Size consistency of a 2-RDM bound: the π electrons of formaldonitrone with its C–N bond stretched to 2.35 Å, far from a copy

A. Formaldonitrone (CH₃NO, SMILES C=[NH+][O-]), with its C–N bond stretched from 1.29 to 2.35 Å. Bond lengths in Å: N–O 1.24. We keep 4 electrons in 3 atom-centred combinations of RHF/cc-pVDZ orbitals, and freeze the other 20. They are 1 = p(C), 2 = p(N), 3 = p(O).

B is a copy of A, with orbitals 4, 5 and 6.

H = Σ h_pq E_pq + ½ Σ (pq|rs)(E_pq E_rs − δ_qr E_ps), where E_pq = a_p†a_q + b_p†b_q, and a and b annihilate up and down electrons. Our bounds are for this finite model, defined by these rounded integrals, with h_pq = h_qp, (pq|rs) = (qp|rs) = (rs|pq) and all others zero. All energies are in millihartree.
h11 = −1160, h22 = −1369, h33 = −1410, h44 = −1160, h55 = −1369, h66 = −1410, h12 = −13, h13 = 2, h23 = −144, h45 = −13, h46 = 2, h56 = −144
(11|11) = 528, (11|22) = 212, (11|33) = 157, (22|22) = 733, (22|33) = 381, (33|33) = 807, (44|44) = 528, (44|55) = 212, (44|66) = 157, (55|55) = 733, (55|66) = 381, (66|66) = 807
(12|12) = 1, (23|23) = 6, (45|45) = 1, (56|56) = 6
(11|12) = −3, (11|13) = 3, (11|23) = −2, (22|12) = −11, (22|13) = 1, (22|23) = −11, (33|12) = −5, (33|13) = 1, (33|23) = −13, (44|45) = −3, (44|46) = 3, (44|56) = −2, (55|45) = −11, (55|46) = 1, (55|56) = −11, (66|45) = −5, (66|46) = 1, (66|56) = −13

A and B are so far apart that they don't interact, but we treat them as one system, with one electron removed, so N = 7. Does the error of a lower bound add over the two, and how cheaply can we bound the energy E of the lowest doublet to within 0.3, using no density matrix that covers a whole molecule? The variational 2-RDM (two-electron reduced density matrix) lower bound, or bootstrap, is a semidefinite program. Its unknowns are the one- and two-body moments (expectation values), and it minimizes ⟨H⟩ under conditions that the true state meets. The moments that it finds, the minimizer, need not be those of any state. They can be taken real, and averaged over spin rotations, the changes of orbitals' signs that leave H unchanged and a common phase of A's orbitals. For an open shell, averaging over rotations makes the program smaller but the bound weaker. We start with the sum rules ⟨N⟩ = 7, ⟨E_pq N⟩ = 7⟨E_pq⟩ and ⟨S²⟩ = ¾, and with ⟨O†O⟩ ≥ 0 for every O that removes two electrons (the P condition), adds two (Q) or moves one (G). At each step we try further conditions, going on to larger ones, up to a limit, if none gains much. We shortlist them by their results, and from that list keep the cheapest that meets the target, or else the cheapest that gains at least two thirds as much as the best.

For orbital 1, say, α1 = a1†a1, β1 = b1†b1, α1′ = 1 − α1, n1 = E11, m1 = 2 − n1, q1 = n1 − 1, S1 is its spin, and s1 projects on single occupation. A configuration lists the number of electrons in each orbital. The upper bound comes from a trial state, here an equal mixture of the two degenerate lowest doublet eigenvectors, at −7002.067. Its main configurations, with their weights rounded down, are 211111 27.1%, 111211 27.1%, 202111 6.7%, 111202 6.7%, 102211 5.3%, 211102 5.3%. Numbers are computed in floating point unless they are called proved. Proved bounds are rounded outwards. Unproved energies and gains can be off by 1 in their last digit, as we round them so that they add up. Working uses the printed numbers, an expectation value given without working uses the unrounded moments, and a 0 may be a small number rounded.

The best way to share the electrons is A with 3 electrons and spin ½, at −3362.951, and B with 4 electrons and spin 0, at −3639.116, or the reverse. On each alone, P, Q and G leave gaps of 0.018 and 0.000, which add up to 0.018. H has no terms that link A and B, so equally good minimizers can differ in the moments that do, and a difference or violation there may cost no energy.

Step 1. P, Q and G give −7022.282, which leaves a gap of 20.215. We show a few of the moments, rounded, in units of 10⁻³. We mostly pick ones that differ a lot from the trial state's, or that a test below depends on.
moment | meaning | trial state | minimizer
s4 | p(C) of B singly occupied | 512 | 548
q1q3 | excess electrons in p(C) of A times excess electrons in p(O) of A | 51 | 11
q1q5 | excess electrons in p(C) of A times excess electrons in p(N) of B | −26 | 22
q1q6 | excess electrons in p(C) of A times excess electrons in p(O) of B | 26 | 67
S1·S2 | spin correlation of p(C) of A and p(N) of A | −7 | −43
S4·S5 | spin correlation of p(C) of B and p(N) of B | −7 | −43
E21 | an electron from p(C) of A to p(N) of A | 111 | 179
Against the trial state, the minimizer changes the terms of H that move no electrons by −24.07. Among the others, it saves most on moving an electron from p(C) of A to p(N) of A (−3.68), then an electron from p(C) of B to p(N) of B (−3.68).

From the trial state to the minimizer, A's mean number of electrons goes 3.5000 → 3.5000, its variance 0.2500 → 0.1068 and its squared spin 0.3750 → 0.3625. A's energy changes by −10.1077, and B's by −10.1077.

At each step we separately build a bound on each molecule's own energy, and may reserve a numbered test for one of them, even if other kinds of test promise more. To find the other numbered tests, we scan thousands of simple inequalities at the minimizer, and pick a few that it breaks, favouring short ones with a large estimated gain. For contrast, we sometimes add one that it meets.

Erdahl's T2 condition is ⟨O†O + OO†⟩ ≥ 0 for any sum O of products of a creator followed by two annihilators. The three-body terms cancel.
(1) This tests the spins and occupations of p(C) of A, p(N) of B and p(O) of B with the T2 operators u = b1†a5b6 and v = b1†b5a6, writing (u,v) for ⟨u†v + vu†⟩.
(u,u) = ⟨β1′α5β6 + β1α5′β6′⟩ = ⟨β1 − β1α5 − β1β6 + α5β6⟩ = 726 − 356 − 405 + 383 = 348
(v,v) = ⟨β1′β5α6 + β1β5′α6′⟩ = ⟨β1 − β1β5 − β1α6 + β5α6⟩ = 726 − 357 − 403 + 383 = 349
(u,v) = ⟨−a5†b6†b5a6⟩ = −357
For O = u + v, (O,O) = 348 + 349 + 2(−357) = −17, which is impossible. The trial state gives 7.4. Mixing in 17/24.4 ≈ 70% of the trial state would repair it, so alone it can close at most that much of the gap.

T1 is like T2, but for products of three annihilators.
(2) This tests the amplitude for moving an electron from p(C) of A to p(N) of A with the T1 operators u = a1a2b3, v = a1b2a3 and w = a1b1a3.
(u,u) = ⟨α1α2β3 + α1′α2′β3′⟩ = ⟨1 − α1 − α2 − β3 + α1α2 + α1β3 + α2β3⟩ = 1000 − 726 − 476 − 548 + 315 + 391 + 383 = 339
(v,v) = ⟨α1β2α3 + α1′β2′α3′⟩ = ⟨1 − α1 − β2 − α3 + α1β2 + α1α3 + β2α3⟩ = 1000 − 726 − 476 − 548 + 344 + 389 + 383 = 366
(w,w) = ⟨α1β1α3 + α1′β1′α3′⟩ = ⟨1 − α1 − β1 − α3 + α1β1 + α1α3 + β1α3⟩ = 1000 − 726 − 726 − 548 + 451 + 389 + 391 = 231
(u,v) = ⟨−a2†b3†b2a3⟩ = −357
(u,w) = ⟨−a2†b3†b1a3⟩ = 48
(v,w) = ⟨−b2†b1 + b2†b1α1 + b2†b1α3⟩ = −90 + 87 + 32 = 29
For O = 4u + 4v − w, (O,O) = 16(339) + 16(366) + 231 + 32(−357) − 8(48) − 8(29) = −529, which is impossible. The trial state gives 39.

(3) Let F be the part of H on molecule B.
Diagonalizing it for each number of electrons and spin that can occur there, and rounding down to eighths, shows that F is at least: (0, 0) 0, (1, ½) −1535.125, (2, 0) −2570.625, (2, 1) −2521.375, (3, ½) −3363, (3, 3/2) −3196, (4, 0) −3639.125, (4, 1) −3467.125, (5, ½) −3507.25, (6, 0) −2824.
With X = n4 + n5 + n6 − 3, it follows that F ≥ L = −3363.125 − 276 X. This is a subsystem constraint.
As plain numbers, the minimizer has ⟨F⟩ = −3511.14 and ⟨X⟩ = 0.5, so ⟨F − L⟩ = −3511.14 + 3363.125 + 276(0.5) = −10.015, which is impossible. The trial state gives 0.09.

Braces limit O to some orbitals. Three sets in braces give the orbitals for each of O's three factors. Doublet or quartet limits O to that spin. We can ask that a few orbitals have a positive reduced density matrix, with only the electron numbers and spins that the other orbitals can complete. Its higher moments are new unknowns, shared with any other condition on those orbitals.
A condition's cost is its number of Lagrange multipliers: one for an equation or inequality, and r(r + 1)/2 for each spin block with r rows, which makes 2034 for P, Q and G. Its least eigenvalue is that of its matrix at the current minimizer, in the moments' units, with a row for each distinct product of operators. Its gain is the rise in the bound when we add it and solve again. A density matrix has a row for each allowed state. Higher moments are chosen to make the least eigenvalue as large as possible, even where kept conditions share them.
We usually include T1 or T2 on one whole molecule, drawn at random. To search for good orbitals for another condition, we estimate the gains of many choices, solve with up to three of the most promising, and list the best. Other candidates may just take the orbitals of a numbered test. In all we solve with 14 conditions, and list 9.
condition | cost | least eigenvalue | gain
(1) alone | 1 | – | 1.161
(3) alone | 1 | – | 9.728
(1) with any coefficients | 3 | −8.7 | 1.163
T2 on {4}†{1,2}{1,3} | 34 | −22 | 5.066
T2 on {1,2} | 39 | 135 | 0.000
quartet T2 on {4,5}†{2,5,6}{3,5,6} | 78 | −9.0 | 0.134
density matrix of {1,5,6} | 104 | −0.89 | 2.150
(2) for every choice of orbitals | 120 | – | 8.637
T2 on {4,5,6} | 423 | −10 | 0.487
We keep (3) alone, and the gap falls to 10.487.

Step 2. The unit is now 10⁻⁴.
moment | meaning | trial state | minimizer
s1 | p(C) of A singly occupied | 5125 | 6145
q1q2 | excess electrons in p(C) of A times excess electrons in p(N) of A | −525 | −790
q1q3 | excess electrons in p(C) of A times excess electrons in p(O) of A | 512 | 68
S1·S2 | spin correlation of p(C) of A and p(N) of A | −71 | −523
E21 | an electron from p(C) of A to p(N) of A | 1107 | 1771

A's mean number of electrons goes 3.5000 → 3.4349, its variance 0.2500 → 0.1022 and its squared spin 0.3750 → 0.3724. A's energy changes by +7.579, and B's by −18.066.

(4) X = q1 + q2 + q3, the electrons in molecule A less 3, takes integer values, so X² ≥ X.
⟨X⟩ = ⟨q1 + q2 + q3⟩ = 3852 + (−457) + 953 = 4348
⟨X²⟩ = ⟨3 − s1 − s2 − s3 + 2 q1q2 + 2 q1q3 + 2 q2q3⟩ = 30000 − 6145 − 7387 − 7462 + 2(−790) + 2(68) + 2(−2324) = 2914
⟨½X(X − 1)⟩ = ½(2914) − ½(4348) = −717, which is impossible. The trial state gives 0.

(5) This tests the amplitude for moving an electron from p(C) of A to p(O) of A with the T1 operators u = a1a2b3, v = a1b2a3 and w = a1b1a2.
(u,u) = ⟨α1α2β3 + α1′α2′β3′⟩ = ⟨1 − α1 − α2 − β3 + α1α2 + α1β3 + α2β3⟩ = 3393
(v,v) = ⟨α1β2α3 + α1′β2′α3′⟩ = ⟨1 − α1 − β2 − α3 + α1β2 + α1α3 + β2α3⟩ = 3649
(w,w) = ⟨α1β1α2 + α1′β1′α2′⟩ = ⟨1 − α1 − β1 − α2 + α1β1 + α1α2 + β1α2⟩ = 1532
(u,v) = ⟨−a2†b3†b2a3⟩ = −3566
(u,w) = ⟨b3†b1 − b3†b1α1 − b3†b1α2⟩ = 101
(v,w) = ⟨a3†b2†b1a2⟩ = 529
For O = 4u + 4v − w, (O,O) = 16(3393) + 16(3649) + 1532 + 32(−3566) − 8(101) − 8(529) = −4948, which is impossible. The trial state gives 426.

A triangle inequality says that the probabilities of an occupation pattern on three spin orbitals and of its opposite have a nonnegative sum. The Brillouin conditions are ⟨[H, E_pq]⟩ = 0, which holds in any eigenstate.
We solve with 15 conditions, and list 11.
condition | cost | least eigenvalue | gain
(4) alone | 1 | – | 7.560
density matrix of {1,2} | 15 | −0.02 | 0.002
Brillouin conditions | 15 | – | 0.000
(4) for every choice of orbitals | 20 | – | 7.560
T1 on {4,5,6} | 37 | −219 | 1.571
T2 on {1,2} | 39 | 1323 | 0.000
quartet T2 on {1,2,4,5}†{1,3}{2,3} | 78 | −195 | 0.340
(5) for every choice of orbitals | 120 | – | 4.548
T2 on {4,5}†{1,2,3}{1,2,3} | 192 | −195 | 1.736
density matrices of {1,5,6} and {2,3,4} | 208 | −8.5 | 0.327
all triangle inequalities | 440 | −265 | 1.213
We keep (4) alone, and the gap falls to 2.927.

Step 3.
moment | meaning | trial state | minimizer
q3 | excess electrons in p(O) of A | 847 | 916
s1 | p(C) of A singly occupied | 5125 | 5837
S1·S2 | spin correlation of p(C) of A and p(N) of A | −71 | −472
S4·S5 | spin correlation of p(C) of B and p(N) of B | −71 | −398
E54 | an electron from p(C) of B to p(N) of B | 1107 | 1637

A's mean number of electrons goes 3.5000 → 3.4421, its variance 0.2500 → 0.2466 and its squared spin 0.3750 → 0.3910. A's energy changes by +13.153, and B's by −16.080.

(6) This tests the amplitude for moving an electron from p(N) of A to p(O) of A with the T2 operators u = b2†a1b1 and v = b3†a1b1.
(u,u) = ⟨α1β1β2′ + α1′β1′β2⟩ = ⟨β2 + α1β1 − α1β2 − β1β2⟩ = 4671 + 4163 − 3382 − 3067 = 2385
(v,v) = ⟨α1β1β3′ + α1′β1′β3⟩ = ⟨β3 + α1β1 − α1β3 − β1β3⟩ = 5458 + 4163 − 3889 − 3963 = 1769
(u,v) = ⟨b3†b2 − b3†b2α1 − b3†b2β1⟩ = 4197 − 3170 − 3309 = −2282
For O = u + v, (O,O) = 2385 + 1769 + 2(−2282) = −410, which is impossible. The trial state gives 702.

(7) X = q2 + q3, the electrons in p(N) of A and p(O) of A less 2, takes integer values, so X² ≥ X.
⟨X⟩ = ⟨q2 + q3⟩ = −658 + 916 = 258
⟨X²⟩ = ⟨2 − s2 − s3 + 2 q2q3⟩ = 20000 − 7478 − 7473 + 2(−2414) = 221
⟨½X(X − 1)⟩ = ½(221) − ½(258) = −18.5, which is impossible. The trial state gives 4.7.

We solve with 15 conditions, and list 10.
condition | cost | least eigenvalue | gain
T2 on {2,3}†{1}{1} | 3 | −226 | 0.312
(7) for every choice of orbitals | 15 | – | 0.152
density matrix of {2,3} | 15 | −5.0 | 0.300
T1 on {1,2,3} | 37 | −245 | 1.785
(6) for every choice of orbitals | 60 | – | 0.283
T2 on {2,3}†{1}{1,2,3} | 65 | −251 | 0.495
density matrix of {2,3,4} | 104 | −5.4 | 0.546
quartet T2 on {1,2,3,4,5}†{1,3}{2,3} | 120 | −125 | 0.401
density matrices of {1,5,6} and {2,3,4} | 208 | −7.5 | 0.995
T1 on {1,2,3,5} | 220 | −245 | 1.785
The last addition has raised the gain of the density matrices of {1,5,6} and {2,3,4} from 0.327 to 0.995. We keep T1 on {1,2,3}, and the gap falls to 1.142.

Step 4.
moment | meaning | trial state | minimizer
q4 | excess electrons in p(C) of B | 4859 | 2579
q5 | excess electrons in p(N) of B | −706 | −550
q1q3 | excess electrons in p(C) of A times excess electrons in p(O) of A | 512 | 899
E21 | an electron from p(C) of A to p(N) of A | 1107 | 1353
E65m5 | an electron from p(N) of B to p(O) of B, times holes in p(N) of B | 4899 | 4677
Against the trial state, the minimizer changes the terms of H that move no electrons by −6.63. Among the others, it saves most on moving an electron from p(C) of A to p(N) of A (−1.56), then an electron from p(C) of A to p(O) of A (−0.53).

A's mean number of electrons goes 3.5000 → 3.7216, its variance 0.2500 → 0.2009 and its squared spin 0.3750 → 0.2088. A's energy changes by −62.2173, and B's by +61.0756.

(8) X = q5 + q6, the electrons in p(N) of B and p(O) of B less 2, takes integer values, so X² ≥ X.
⟨X⟩ = ⟨q5 + q6⟩ = −550 + 754 = 204
⟨X²⟩ = ⟨2 − s5 − s6 + 2 q5q6⟩ = 20000 − 7583 − 7579 + 2(−2344) = 150
⟨½X(X − 1)⟩ = ½(150) − ½(204) = −27, which is impossible. The trial state gives 4.7. So alone it can close at most 27/31.7 ≈ 85% of the gap.

(9) This tests the amplitude for moving an electron from p(N) of B to p(O) of B with the T1 operators u = a5b5a6, v = a5a6b6 and w = a4a6b6.
(u,u) = ⟨α5β5α6 + α5′β5′α6′⟩ = ⟨1 − α5 − β5 − α6 + α5β5 + α5α6 + β5α6⟩ = 37
(v,v) = ⟨α5α6β6 + α5′α6′β6′⟩ = ⟨1 − α5 − α6 − β6 + α5α6 + α5β6 + α6β6⟩ = 38
(w,w) = ⟨α4α6β6 + α4′α6′β6′⟩ = ⟨1 − α4 − α6 − β6 + α4α6 + α4β6 + α6β6⟩ = 1428
(u,v) = ⟨b6†b5 − b6†b5α5 − b6†b5α6⟩ = −60
(u,w) = ⟨−a4†b6†b5a5⟩ = −236
(v,w) = ⟨−a5†a4 + a5†a4α6 + a5†a4β6⟩ = 147
For O = 12u + 8v + w, (O,O) = 144(37) + 64(38) + 1428 + 192(−60) + 24(−236) + 16(147) = −5644, which is impossible. The trial state gives 208.

(10) Let F be the part of H on molecule A.
Diagonalizing it for each number of electrons and spin that can occur there shows that F is at least: (0, 0) 0, (1, ½) −1535.125, (2, 0) −2570.625, (2, 1) −2521.375, (3, ½) −3363, (3, 3/2) −3196, (4, 0) −3639.125, (4, 1) −3467.125, (5, ½) −3507.25, (6, 0) −2824.
With X = n1 + n2 + n3 − 4 and T = S1 + S2 + S3, it follows that F ≥ L = −3639.125 − 72 X + 209 X² − 7 T².
As plain numbers, the minimizer has ⟨F⟩ = −3563.25, ⟨X⟩ = −0.2784, ⟨X²⟩ = 0.2784 and ⟨T²⟩ = 0.2088, so ⟨F − L⟩ = −3563.25 + 3639.125 + 72(−0.2784) − 209(0.2784) + 7(0.2088) ≈ −0.89, which is impossible. The trial state gives 0.22. So alone it can close at most 0.89/1.11 ≈ 80% of the gap.

We solve with 18 conditions, and list 12. From a long list like this one we also drop some at random, but never the best of all.
condition | cost | least eigenvalue | gain
(10) alone | 1 | – | 0.728
(8) alone | 1 | – | 0.000
density matrix of {5,6} | 15 | −5.5 | 0.000
density matrix of {1,2} | 15 | 0.01 | 0.000
T1 on {6}{4,5}{5,6} | 16 | −51 | 0.000
quartet T2 on {1,2,3,4,5,6}†{5}{6} | 21 | −21 | 0.000
T1 on {1,5,6} | 37 | −22 | 0.000
T1 on {4,5,6} | 37 | −96 | 0.000
density matrices of {1,5,6} and {2,3,4} | 208 | −7.8 | 0.224
T1 on {1,2,3,5} | 220 | 0 | 0.000
T2 on {1,2,3}†{1,2}{2,3} | 276 | −172 | 0.576
T2 on {1,2,3} | 423 | −232 | 0.787
The last addition has cut the gain of T1 on {1,2,3,5} from 1.785 to 0.000. We keep (10) alone, and the gap falls to 0.414.

Step 5.
moment | meaning | trial state | minimizer
q1 | excess electrons in p(C) of A | 4859 | 2457
q4 | excess electrons in p(C) of B | 4859 | 7090
s1 | p(C) of A singly occupied | 5125 | 7524
E54 | an electron from p(C) of B to p(N) of B | 1107 | 1647
E65m5 | an electron from p(N) of B to p(O) of B, times holes in p(N) of B | 4899 | 4798

A's mean number of electrons goes 3.5000 → 3.2552, its variance 0.2500 → 0.1901 and its squared spin 0.3750 → 0.5650. A's energy changes by +67.247, and B's by −67.661.

(11) X = q1 + q4, the electrons in p(C) of A and p(C) of B less 2, takes integer values, so X² ≥ X.
⟨X⟩ = ⟨q1 + q4⟩ = 2457 + 7090 = 9547
⟨X²⟩ = ⟨2 − s1 − s4 + 2 q1q4⟩ = 20000 − 7524 − 2904 + 2(−58) = 9456
⟨½X(X − 1)⟩ = ½(9456) − ½(9547) = −45.5, which is impossible. The trial state gives 9.6. So alone it can close at most 45.5/55.1 ≈ 83% of the gap.

(12) This tests the amplitude for moving an electron from p(N) of B to p(O) of B with the T1 operators u = a5b5a6 and v = a5a6b6.
(u,u) = ⟨α5β5α6 + α5′β5′α6′⟩ = ⟨1 − α5 − β5 − α6 + α5β5 + α5α6 + β5α6⟩ = 69
(v,v) = ⟨α5α6β6 + α5′α6′β6′⟩ = ⟨1 − α5 − α6 − β6 + α5α6 + α5β6 + α6β6⟩ = 71
(u,v) = ⟨b6†b5 − b6†b5α5 − b6†b5α6⟩ = −105
For O = u + v, (O,O) = 69 + 71 + 2(−105) = −70, which is impossible. The trial state gives 4.9.

(13) The spin of p(C) of B can't pair fully with p(O) of A and p(N) of B at once. They have spin j ≤ 1, and its product with a spin ½ is at least −(j + 1)/2. So S4·(S3 + S5) ≥ −s4.
⟨s4 + S3·S4 + S4·S5⟩ = 2904 + (−22) + (−231) = 2651, so it holds. The trial state gives 5053.

T2′ extends T2 by letting each of its two squares add its own single annihilators, on any of the same orbitals, to O.
We solve with 33 conditions, and list 12.
condition | cost | least eigenvalue | gain
(13) alone | 1 | – | 0.000
(11) alone | 1 | – | 0.000
quartet T2 on {2,3,4,5,6}†{5}{6} | 15 | −23 | 0.000
(12) for every choice of orbitals | 15 | – | 0.000
density matrix of {1,4} | 15 | −5.7 | 0.000
Brillouin conditions | 15 | – | 0.000
T1 on {1,5,6} | 37 | −35 | 0.000
density matrices of {1,5,6} and {2,3,4} | 208 | −8.3 | 0.003
density matrices of {1,2,4}, {1,5,6} and {2,3,4} | 312 | −8.3 | 0.003
T2 on {1,2,3} | 423 | −59 | 0.076
T2′ on {1,2,3} | 606 | −78 | 0.216
quartet T2 on {1,2,3,4,5,6}†{3,5,6}{4,5,6} | 666 | −46 | 0.000
We keep T2′ on {1,2,3}, and the gap falls to 0.198.

In place of our additions, the density matrices of {1,2,3} and {4,5,6} would treat each molecule exactly, cost 208 and leave 0.000. Since H conserves A's number of electrons, we could also fix it with further sum rules, and take the least of the bounds for all possible numbers. For those nearest the trial state's, P, Q and G alone then give −6077.748 for 2, −7002.088 for 3, −7002.088 for 4 and −6077.748 for 5.

Our five additions cost 646, and meet the target. Leaving out each addition in turn would lose 2.333, 0.157, 0.045, 0.000 and 0.216. So T1 on {1,2,3}, the costliest that the target can spare, could now be dropped, which would save 37 and leave a gap of 0.243. For comparison, P, Q and G would leave 1.887 with all of T1 at a cost of 2695, or 9.073 with all of T2′ at a cost of 30201.

For the member of the multiplet with Sz = S, which S₊ annihilates, instead of the average over rotations, P, Q and G alone would cost 5772 and leave an energy gap of 17.653.

For the conditions that we kept, the Lagrange multipliers write H as a constant plus terms with nonnegative expectation values (a sum-of-squares certificate, too long to print). Rounding them and the trial state, checking in exact arithmetic and rounding the result outwards proves −7002.265 ≤ E ≤ −7002.066.
Evaluating the certificate in the trial state shows where the remaining gap is, rounded so as to add up: 0.002 in Q, 0.092 in (3), 0.013 in T1 on {1,2,3} and 0.091 in T2′ on {1,2,3}. The other conditions have under 0.001 each.